Local energies of the spin-1 XXZ comb with a field along z

Each cell n ∈ ℤ has spins aₙ and bₙ of length 1 (ħ = 1), and

H = Σₙ [aˣₙaˣₙ₊₁ + aʸₙaʸₙ₊₁ + 2 (aᶻₙaᶻₙ₊₁ + aᶻₙbᶻₙ) + aˣₙbˣₙ + aʸₙbʸₙ − 1.5 (aᶻₙ + bᶻₙ)].

Bound the ground-state energy per cell, e, by Barta's inequality with Jastrow functions.

Bounds are rounded outwards (lower ones down, upper ones and ⟨H⟩ up), but a fraction's decimal after ≈ is rounded to the nearest. Gaps come from the printed bounds.

Turning a₁, b₂, a₃, b₄, … by π about z leaves no positive off-diagonal element. The ground state is then nonnegative, so for any ψ > 0, e is an average of the local energy Hψ/ψ per cell over configurations, and at least its minimum. For spins of length s and z component m, put ψ = φ Π √binomial(2s, s + m). A step from m to m ± 1 then contributes s ∓ m in place of a square root. A pattern lists the sites in the order a₁, b₁, a₂, … and repeats. In patterns, +, 0 and − are m = 1, 0 and −1.

For φ = 1 the local energy is 1 on ++, −0.5 on +0, −2 on +−, −3.5 on 0+, −6.5 on ++−+, −7.25 on +0−+ and −8 on +−−+, and a search of all patterns finds nothing lower than −8.

For φ = Πₙ u^((aᶻₙ)² + (bᶻₙ)²), lowering aᶻₙ and raising aᶻₙ₊₁ multiplies φ by u^(−2aᶻₙ + 2aᶻₙ₊₁ + 2); lowering aᶻₙ and raising bᶻₙ, by u^(−2aᶻₙ + 2bᶻₙ + 2) (with the values before the move).

pattern | local energy | at u = 5/3
++ | 1 | 1.0000
+0 | −0.5 | −0.5000
+− | −2u⁻² | −0.7200
0+ | −2.5 − u² | −5.2778
00 | −2u² | −5.5556
+−−+ | −4 − 4u⁻² | −5.4400
0+00 | −1.25 − 1.5u² | −5.4167

Each piece of the local energy depends on at most three consecutive spins, so a configuration is a path through overlapping words, and the lowest is a cycle. The table shows a few, including the lowest from a search of them all, the pattern 00, so e ≥ −50/9 ≈ −5.5556.

A matrix-product state of bond dimension 32 gives e ≤ −4.2723. Each row below optimizes one factor for every product of z components of its type, but for the conserved total, whose factor affects only ⟨H⟩ and is tuned for that. Distances count places in the order above. The factors printed above were simplified, so a row of the same type can do better. A gap is the distance to −4.2723 as a fraction of |e| ≈ 4.2723.

products | factors | e ≥ | gap | some lowest patterns | ⟨H⟩ in ψ | time without ⟨H⟩
one site | 3 | −5.465 | 28% | 00, +−−+ | −1.984 | 0.01 s
pairs, distance ≤ 1 | 5 | −4.722 | 11% | 0+, ++−+, +0−+ | −2.385 | 0.02 s
pairs, distance ≤ 2 | 7 | −4.344 | 1.7% | +−00, +−−+, +−0+00−+ | −3.651 | 0.07 s
pairs, distance ≤ 3 | 9 | −4.323 | 1.2% | +−−+, 0+−+, 0+00−+00 | −3.589 | 0.4 s
degree ≤ 4, distance ≤ 1 | 11 | −4.668 | 9.3% | 0+, ++−+, ++−0 | −2.690 | 0.07 s
degree ≤ 4, distance ≤ 2 | 27 | −4.312 | 0.93% | +−, +000, +0−+ | −3.685 | 1 s

So local energies and that state give −4.312 ≤ e ≤ −4.2723. The lower bound comes from the optimized factors of the row “degree ≤ 4, distance ≤ 2”, by a separate certificate that is not printed. For comparison, locally translation-invariant density matrices on six spins give e ≥ −4.2758 (2 s), a gap of 0.0035, which is 11 times narrower than the 0.0397 of local energies. Altogether, with those density matrices, −4.2758 ≤ e ≤ −4.2723.